Second-order bounds on the dipole moment μ_z of HSMg

HSMg lies in the yz plane, with z pointing from S to Mg and H on the +y side. It has S–H = 1.36 Å, S–Mg = 2.36 Å and ∠HSMg = 92°. Ĥ is the Coulomb Hamiltonian of 7 electrons (22 more are frozen) in 8 orbitals: 10a′² 11a′² 3a″² 12a′¹ of Hartree–Fock (ROHF) in cc-pVDZ, and the 4 virtual combinations closest to the ANO-RCC-MB space. Its rounded integrals define a finite-basis problem, not the continuum one. Energies are in Eh, with totals counted from E(ROHF) = −597.755 Eh. The spin-averaged Fock levels are 10a′ −0.496 (66% on S), 11a′ −0.387 (87% on S), 3a″ −0.340 (94% on S), 12a′ −0.126 (96% on Mg), 13a′ 0.071 (98% on Mg), 4a″ 0.083 (94% on Mg), 14a′ 0.207 (76% on Mg) and 15a′ 0.399 (52% on H). Percentages are uncertified weights of orbitals on atoms and, below, of vectors in excitations i → a of the ROHF determinant (only the largest are listed).

ψ is the lowest of 1204 ²A′ states (in Cs), and A is the dipole moment μ_z, Σqz over all charges q, about the centre of nuclear charge (in D). Operators are projected on these states. Enclose ⟨A⟩ in ψ with a width quadratic in the error of the trial states φ: configuration interaction truncated by excitation rank. A sharp floor under the second level may be used. Bounds are rounded outwards. Widths are taken from the printed bounds; other table entries, intermediate steps and diagnostics use unrounded values.

As exceptions, shares of the width and ratios quoted in the text come from the printed numbers. The bound s on the sine of φ's angle to ψ is rounded up.

The one-electron matrix of A has the rounded eigenvalues −12.12, −7, −6.87, −2.86, 4.04, 4.5, 4.72, 5.92, and the frozen electrons add −11.01. Filling the unrounded ones from either end with 4 up spins and 3 down spins gives A₋ = −65.9 ≤ A ≤ A₊ = 23.4. The second ²A′ level (90% 12a′ → 13a′), rounded down, is β = 0.090. A verified Cholesky factorization of Ĥ − β plus a rank-one term proves that only ψ lies below it (this step needs the whole matrix, and is not timed below). Let E and a be the means in φ, r = (Ĥ − E)φ, σ = ‖r‖ and f = (A − a)φ. By Temple and Eckart, the sine of φ's angle to ψ is at most s = σ/√(σ² + (β − E)²).

For x ⊥ φ, subtracting [Ĥ, |x⟩⟨φ| − |φ⟩⟨x|] from A leaves ⟨A⟩ unchanged since ψ is an eigenstate (the hypervirial theorem). In φ, the mean becomes a′ = a − 2⟨r, x⟩ and the spread ρ = ‖f − Kx‖, where K is Ĥ − E projected off φ. Splitting ψ along and across φ then puts ⟨A⟩ between a′ ∓ 2sρ + s²(A∓ − a′ ∓ 2σ‖x‖), and solving Kx ≈ f removes the term linear in s.

CISDTQ has E = −0.0229 and σ = 0.004849, so s = 0.004849/√(0.004849² + 0.1129²) ≈ 0.0430. It has a = 2.547, ‖f‖ = 6.425 and ⟨r, f⟩ = −0.000281. On f, K has mean 0.29757 and root mean square 0.31189, so the best multiple is x = (0.29757/0.31189²) f = 3.06 f, with ρ = 6.425×√(1 − (0.29757/0.31189)²) ≈ 1.92. With x minimizing ρ among m vectors f, Kf, …:
m | ms | ρ | ‖x‖ | a′ | 2sρ | lower | upper
0 | – | 6.43 | 0 | 2.547 | 0.551 | 1.8 | 3.2
1 | 4 | 1.92 | 19.7 | 2.549 | 0.165 | 2.25 | 2.76
2 | 9 | 1.31 | 21.3 | 2.546 | 0.112 | 2.30 | 2.70
4 | 14 | 0.656 | 22.8 | 2.548 | 0.0563 | 2.36 | 2.65
8 | 20 | 0.180 | 23.7 | 2.547 | 0.0155 | 2.40 | 2.61
16 | 29 | 0.0124 | 23.9 | 2.547 | 0.00106 | 2.41 | 2.59
32 | 46 | 5.95×10⁻⁵ | 23.9 | 2.547 | 5.11×10⁻⁶ | 2.42 | 2.59

At m = 16 the bounds are 2.547 − 0.00106 − 0.00184×(68.45 + 0.23) and 2.547 + 0.00106 + 0.00184×(20.85 + 0.23). The two terms in ρ are then 1.2% of the width, against 79% at m = 0. The last x is 30% 12a′ → 14a′, 30% 11a′ → 12a′ and 17% 3a″ → 4a″, and its largest contributions to a′ − a are 0.00016 (10a′² 11a′ 3a″ 12a′ → 4a″ 14a′² 15a′²), 0.00011 (10a′² 11a′² 3a″ → 4a″ 14a′² 15a′²) and 0.00010 (10a′² 3a″² 12a′ → 4a″² 14a′ 15a′²).

Diagonalization gives 2.5474, from which these errors are counted. Each row uses the first m within 15% of its best width (before clipping to A's range), and the last column divides its width by 0.597, the distance from ROHF's 3.144 to the uncertified true 2.547 (A₋ or A₊ marks a bound no better than that):
φ | dimension | σ | s | error of a | of the last a′ | width at m = 0 | m used | lower | upper | relative width
ROHF | 1 | 0.147 | 0.854 | 0.60 | 0.047 | 82 | 1 | −57 | A₊ | 130
CIS | 20 | 0.147 | 0.851 | 0.55 | 0.046 | 82 | 1 | −56 | A₊ | 130
CISD | 148 | 0.0336 | 0.287 | 0.0024 | 0.0081 | 15 | 4 | −3.7 | 4.9 | 14
CISDT | 504 | 0.0207 | 0.181 | 0.018 | 0.0013 | 7.6 | 8 | 0.2 | 3.4 | 5.4
CISDTQ | 936 | 0.00485 | 0.0430 | −0.00027 | 8.7×10⁻⁵ | 1.4 | 16 | 2.41 | 2.59 | 0.30
CISDTQ5 | 1154 | 0.000387 | 0.00344 | −8.6×10⁻⁷ | 4.6×10⁻⁷ | 0.090 | 16 | 2.5465 | 2.5478 | 0.0022

From CIS to CISDTQ5, s falls 250-fold, the plain width 910-fold and the corrected one 61000-fold. The ROHF value, 3.14408, is first excluded by CISDTQ, and CISDTQ5 proves that correlation in this space lowers ⟨A⟩ by 0.5962 to 0.5976 D. ⟨A⟩ is positive, as CISDT is the first to prove. Of the uncertified shift, −0.597, changes of occupation (chiefly 10a′ −0.022, 11a′ −0.022, 4a″ +0.014, 14a′ +0.013 and 15a′ +0.022) supply −0.296. The other −0.301 is off-diagonal, A_pq times the density matrix, with its largest terms from 11a′–12a′ (2×2.45×(−0.0501) ≈ −0.25), 12a′–14a′ (2×3.96×0.0233 ≈ 0.18) and 3a″–4a″ (2×1.99×(−0.0418) ≈ −0.17).

Changing ∠HSMg from 92°, with new orbitals, CISDTQ5 gives:
∠HSMg | ROHF | range | s | m | ρ | a′ | lower | upper
120° | 2.95 | [−67.4, 26.2] | 0.0035 | 16 | 0.012 | 2.4305 | 2.4296 | 2.4310
140° | 2.91 | [−68.2, 28] | 0.0037 | 32 | 8.4×10⁻⁵ | 2.4358 | 2.4348 | 2.4362
160° | 2.9 | [−68.7, 29.2] | 0.0048 | 32 | 8.6×10⁻⁵ | 2.4998 | 2.4981 | 2.5004

So ⟨A⟩ is lower at 120° than at any other value shown.